Closed-walk bounds for the Γ-matrix Kitaev model on the pendant-spin diamond lattice, K = (1, 1)

Spins 3/2, each with five anticommuting Hermitian matrices Γ that square to 1, sit on the infinite diamond lattice with one extra site hanging from every site. Its 3D cell has four sites (A1, A2, B1, B2), and A2(1,0,0) is A2 shifted by (1,0,0) cells. Each cell's six bonds form two symmetry classes:
class 1, K₁ = 1: A1–A2, A1–A2(1,0,0), A1–A2(0,1,0), A1–A2(0,0,−1) (making a connected net)
class 2, K₂ = 1: A1–B1, A2–B2 (to the pendant sites, making dimers)
A site uses a different Γ for each of its bonds in H = Σ K ΓᵢΓⱼ. Bound the ground-state energy per site, e, without assuming a flux sector.

Bounds are rounded outwards (lower ones down, upper ones up). Gaps come from the printed bounds.

Kitaev's mapping turns H into free Majorana fermions with conserved bond signs uᵢⱼ = −uⱼᵢ = ±1. For the best signs, e = −⟨|ε|⟩/2, averaged over the eigenvalues ε of Mᵢⱼ = iKuᵢⱼ. Row sums show |ε| ≤ 5. The moments μₙ = ⟨εⁿ⟩ count closed walks, and odd loops cancel against their reverses. Let w₁, w₂, w₃, w₄, w₅ be the mean product of iu around these loops, from −1 (π flux) to 1:
w₁: A1–A2(1,0,0)–A1(1,0,0)–A2(1,1,0)–A1(0,1,0)–A2(0,1,0), four hexagons a cell
w₂: A1–A2–A1(0,0,1)–A2(0,1,1)–A1(0,1,1)–A2(1,1,1)–A1(1,0,1)–A2(1,0,0), six octagons a cell
w₃: A1–A2–A1(0,0,1)–A2(1,0,1)–A1(1,0,1)–A2(1,0,0)–A1(1,0,0)–A2(1,1,0)–A1(0,1,0)–A2(0,1,0), 24 decagons a cell
w₄: A1–A2(1,0,0)–A1(1,0,0)–A2(1,0,−1)–A1(1,0,−1)–A2(1,1,−1)–A1(0,1,−1)–A2(0,1,−1)–A1(0,1,0)–A2(0,1,0), twelve decagons a cell
w₅: A1–A2(1,0,0)–A1(1,0,0)–A2(1,1,0)–A1(1,1,0)–A2(1,2,0)–A1(0,2,0)–A2(0,2,0)–A1(0,1,0)–A2(0,1,0), twelve decagons a cell
With ΣK² = 5 at A1 and 1 at B1,
  μ₂ = 3
  μ₄ = 23
  μ₆ = 219 + 12w₁
  μ₈ = 2287 + 384w₁ + 24w₂
  μ₁₀ = 25203 + 8160w₁ + 960w₂ + 120w₃ + 60w₄ + 60w₅

Cauchy–Schwarz gives e ≥ −√μ₂/2 ≥ −0.8661. An even polynomial that touches t = |ε| from above at 1 and 3 uses more:
  171 + 235t² − 23t⁴ + t⁶ − 384t = (t − 1)²(t − 3)²(19 + 8t + t²) ≥ 0.
Averaging gives 384⟨|ε|⟩ ≤ 566 + 12w₁, which is at most 578, at w₁ = 1. So e ≥ −289/384 > −0.7527.

For a trial sector, take u = 1 along each bond as listed, but −1 on A1–A2 and A1–A2(0,0,−1), repeated in every cell. Then w₁ = 1, w₂ = 1, w₃ = 1, w₄ = 1 and w₅ = 1, and this sector has μ₄ = 23 and μ₆ = 231. Hölder's inequality gives e ≤ −√(μ₂³/μ₄)/2 ≤ −0.5417, and polynomials under |ε| of degree 8, 12 and 32 give −0.6085, −0.6341 and −0.6837. An uncertified band sum is −0.6923.

Any even polynomial above |ε| on [0, 5] bounds e from below once every loop is given its worst flux. A linear program picks one of each degree, and Sturm's theorem checks it. The last two columns describe the uncertified optimum, and like the gap they use the loop relations.
degree | loop types | e ≥ | with loop relations | relative gap to −0.6837 | touches at t | w₁, w₂, w₃, w₄
2 | 0 | −0.8661 | −0.8661 | 27% | 1.7 | –
4 | 0 | −0.8174 | −0.8174 | 20% | 1.5, 5.0 | –
6 | 1 | −0.7484 | −0.7484 | 9.5% | 1.1, 3.2 | 1
8 | 2 | −0.7389 | −0.7367 | 7.8% | 1.0, 3.1, 5.0 | 1, 1
10 | 5 | −0.7155 | −0.7141 | 4.4% | 0.7, 2.5, 3.7 | 0.88, 0.83, 0.92, 0.96
12 | 13 | −0.7128 | −0.7101 | 3.9% | 0.7, 2.4, 3.6, 5.0 | 0.71, 1, 1, 0.71
14 | 56 | −0.7060 | −0.7035 | 2.9% | 0.6, 2.1, 3.1, 3.8 | 0.20, 0.20, 0.20, 0.20
Two loops of type 1 merge into one of type 2, whose sign is their product. That relation requires 2w₁ − w₂ ≤ 1. Without the relations, the optimum at degree 8 has w₁ = 1 and w₂ = −1, which makes the left side 3.

The best lower bound is the table's entry for degree 14 with loop relations, from a separate polynomial that isn't printed. So −0.7035 ≤ e ≤ −0.6837. The 0.0198 between the bounds is too wide for this energy argument to fix the sign of w₁, w₂ or w₃. Only w₁, w₂ and w₃ were tested in this way.